A quantum dot of 23 unit cubes in three layers

Layer 1:
· · · ·
· A B C
D E F G
H · · ·

Layer 2:
· · · ·
· I J K
L M N O
P · · ·

Layer 3:
· Q · ·
· R S T
· U V W
· · · ·

Layers are stacked along z, with x to the right and y up the page. Bound the lowest eigenvalue λ of the continuum −∇² in the union of A to W, with ψ = 0 on its surface. Then bound the probabilities of some well-occupied cubes.

Bounds, including those on probabilities, are rounded outwards (lower ones down, upper ones up). Gaps and the probabilities' ranges come from the printed bounds.

Enlarging the dot lowers λ, so the enclosing 4×4×3 box gives λ ≥ π²(1/16 + 1/16 + 1/9) ≥ 2.330. The ball of the same volume 23, with a radius just under 1.7642, lies lower too (Faber–Krahn), so λ ≥ π²/1.7642² ≥ 3.171. Along a wall-to-wall chord of length ℓ, the kinetic energy is at least π²/ℓ² per unit probability. Summed over the axis-parallel chords through a point, 1/ℓ² is 1/9 + 1/9 + 1/9 = 1/3 in R and U; 1/16 + 1/9 + 1/4 = 61/144 in E, F, G, M, N and O; 1/9 + 1/9 + 1/4 = 17/36 in A, B, C, I, J, K, S, T, V and W; 1/16 + 1/4 + 1/4 = 9/16 in D and L; 1/4 + 1/4 + 1 = 3/2 in H and P; 1/9 + 1 + 1 = 19/9 in Q. So λ ≥ π²/3 ≥ 3.289.

A plane section, which costs at least its own lowest level (certified separately), can replace two of the chords. Each cube then pays for its section and for the chord normal to it.

normal | sections and their lower bounds | a cheapest cube | λ ≥
x | AEIMQRU 3.47; BFJNSV, CGKOTW 3.56; DHLP 4.93 | E: 3.47 + π²/16 | 4.08
y | DEFGLMNOUVW 1.94; ABCIJKRST 2.19; HP 12.33; Q 19.73 | U: 1.94 + π²/9 | 3.03
z | QRSTUVW 3.47; ABCDEFGH, IJKLMNOP 3.49 | R: 3.47 + π²/9 | 4.56

The inscribed 3×2×3 box ABCEFGIJKMNORSTUVW gives λ ≤ 17π²/36 ≤ 4.661. A better trial state mixes the normalized ground states of three boxes, each extended by zero: u₁ on ABCEFGIJKMNORSTUVW (3×2×3, level 4.661), u₂ on DEFGLMNO (4×1×2, level 12.96) and u₃ on QRU (1×3×1, level 20.84). Where they overlap, (∫uᵢuⱼ, ∫∇uᵢ·∇uⱼ) is (0.433, 1.82) for u₁u₂; (0.103, 0.342) for u₁u₃. These are rounded to the safe side, and ψ = 100u₁ + 2u₂ + u₃ has ∫ψ² ≥ 10198.8 and ∫|∇ψ|² ≤ 47479.08, so λ ≤ 4.656.

Hersch's method gives each shared face its own number p, and adds p∫ψ² over that face to the energy on one side and −p∫ψ² on the other, which changes nothing in total. Each cube then separates into intervals with these Robin coefficients at their ends (∞ at walls), and λ is at least the lowest cube's level. The table gives each interval's two coefficients and its ground state, with rounded constants and coordinates measured within the cube, and adds up the exact levels, each rounded down.

cube | x ends: ground state | y | z | level ≥
A | (∞, −0.41): sin(1.26x) | (−0.3, ∞): sin(1.35(1−y)) | (∞, −0.58): sin(1.08z) | 1.575 + 1.829 + 1.159 = 4.563
B | (0.41, 0.64): cos(0.977x − 0.40) | (0.01, ∞): sin(1.58(1−y)) | (∞, −0.6): sin(1.05z) | 0.954 + 2.487 + 1.108 = 4.549
C | (−0.64, ∞): sin(1.00(1−x)) | (0, ∞): cos(πy/2) | (∞, −0.61): sin(1.04z) | 1.005 + 2.467 + 1.082 = 4.554
D | (∞, −1.66): sinh(1.50x) | (2.65, ∞): sin(2.40(1−y)) | (∞, −0.63): sin(1.02z) | −2.261 + 5.782 + 1.031 = 4.552
E | (1.66, −0.45): sin(0.573x + 0.33) | (∞, 0.3): sin(1.74y) | (∞, −0.57): sin(1.09z) | 0.327 + 3.032 + 1.184 = 4.543
F | (0.45, 0.64): cos(0.996x − 0.42) | (∞, −0.01): sin(1.56y) | (∞, −0.6): sin(1.05z) | 0.991 + 2.447 + 1.108 = 4.546
G | (−0.64, ∞): sin(1.00(1−x)) | (∞, 0): sin(πy/2) | (∞, −0.61): sin(1.04z) | 1.005 + 2.467 + 1.082 = 4.554
H | (∞, ∞): sin(πx) | (∞, −2.65): sinh(2.62y) | (∞, −0.41): sin(1.26z) | 9.869 − 6.876 + 1.575 = 4.568
I | (∞, −0.43): sin(1.24x) | (−0.21, ∞): sin(1.42(1−y)) | (0.58, 0.5): cos(0.994z − 0.53) | 1.527 + 2.028 + 0.988 = 4.543
J | (0.43, 0.65): cos(0.990x − 0.41) | (0.01, ∞): sin(1.58(1−y)) | (0.6, 0.59): cos(1.04z − 0.52) | 0.980 + 2.487 + 1.080 = 4.547
K | (−0.65, ∞): sin(0.990(1−x)) | (0, ∞): cos(πy/2) | (0.61, 0.61): cos(1.05z − 0.53) | 0.979 + 2.467 + 1.105 = 4.551
L | (∞, −2.29): sinh(2.24x) | (2.94, ∞): sin(2.45(1−y)) | (0.63, ∞): sin(1.89(1−z)) | −5.011 + 5.989 + 3.580 = 4.558
M | (2.29, −0.48): sin(0.662x + 0.28) | (∞, 0.21): sin(1.69y) | (0.57, 0.83): cos(1.11z − 0.47) | 0.438 + 2.870 + 1.240 = 4.548
N | (0.48, 0.64): cos(1.01x − 0.44) | (∞, −0.01): sin(1.56y) | (0.6, 0.59): cos(1.04z − 0.52) | 1.018 + 2.447 + 1.080 = 4.545
O | (−0.64, ∞): sin(1.00(1−x)) | (∞, 0): sin(πy/2) | (0.61, 0.6): cos(1.05z − 0.53) | 1.005 + 2.467 + 1.097 = 4.569
P | (∞, ∞): sin(πx) | (∞, −2.94): sinh(2.92y) | (0.41, ∞): sin(1.80(1−z)) | 9.869 − 8.545 + 3.223 = 4.547
Q | (∞, ∞): sin(πx) | (−3.9, ∞): sinh(3.90(1−y)) | (∞, ∞): sin(πz) | 9.869 − 15.185 + 9.869 = 4.553
R | (∞, −0.34): sin(1.32x) | (−0.08, 3.9): sin(1.20(1−y) + 0.30) | (−0.5, ∞): sin(1.17(1−z)) | 1.738 + 1.451 + 1.358 = 4.547
S | (0.34, 0.64): cos(0.943x − 0.35) | (0.03, ∞): sin(1.59(1−y)) | (−0.59, ∞): sin(1.06(1−z)) | 0.888 + 2.527 + 1.133 = 4.548
T | (−0.64, ∞): sin(1.00(1−x)) | (0, ∞): cos(πy/2) | (−0.61, ∞): sin(1.04(1−z)) | 1.005 + 2.467 + 1.082 = 4.554
U | (∞, −0.47): sin(1.20x) | (∞, 0.08): sin(1.62y) | (−0.83, ∞): sin(0.702(1−z)) | 1.431 + 2.624 + 0.492 = 4.547
V | (0.47, 0.65): cos(1.01x − 0.44) | (∞, −0.03): sin(1.55y) | (−0.59, ∞): sin(1.06(1−z)) | 1.017 + 2.407 + 1.133 = 4.557
W | (−0.65, ∞): sin(0.990(1−x)) | (∞, 0): sin(πy/2) | (−0.6, ∞): sin(1.05(1−z)) | 0.979 + 2.467 + 1.108 = 4.554

Hence λ ≥ 4.543, set by E and I, which falls short of the planes' 4.56. Subdividing tightens this. Each row below uses the optimal p on its grid for the lower bound, and Rayleigh–Ritz with piecewise triquadratic functions for the upper one. Graded parts grow as 1:3:5 from both ends.

parts per side | numbers p | functions | lower | upper | gap/upper | time
1 | 40 | 89 | 4.550 | 4.640 | 1.9% | 20 ms
2 equal | 436 | 1051 | 4.578 | 4.612 | 0.74% | 90 ms
4 equal | 3952 | 10007 | 4.592 | 4.608 | 0.35% | 1.5 s
4 graded | 3952 | 10007 | 4.596 | 4.607 | 0.24% | 1.1 s
6 graded | 13860 | 35699 | 4.6009 | 4.6060 | 0.11% | 14 s

Add a potential ±v where the ground state has probability P. As a trial state it gives λ(±v) ≤ λ ± vP, so with λ ≤ 4.6060, Hersch's lower bounds on λ(+v) and λ(−v) confine P.

place | v | λ(+v) ≥ | λ(−v) ≥ | proved range of P | best trial state
N | 1 | 4.7676 | 4.4059 | 16.1% to 20.1% | 18.1%
J | 1 | 4.7670 | 4.4064 | 16.1% to 20.0% | 18.1%
M | 1 | 4.6626 | 4.5172 | 5.6% to 8.9% | 7.0%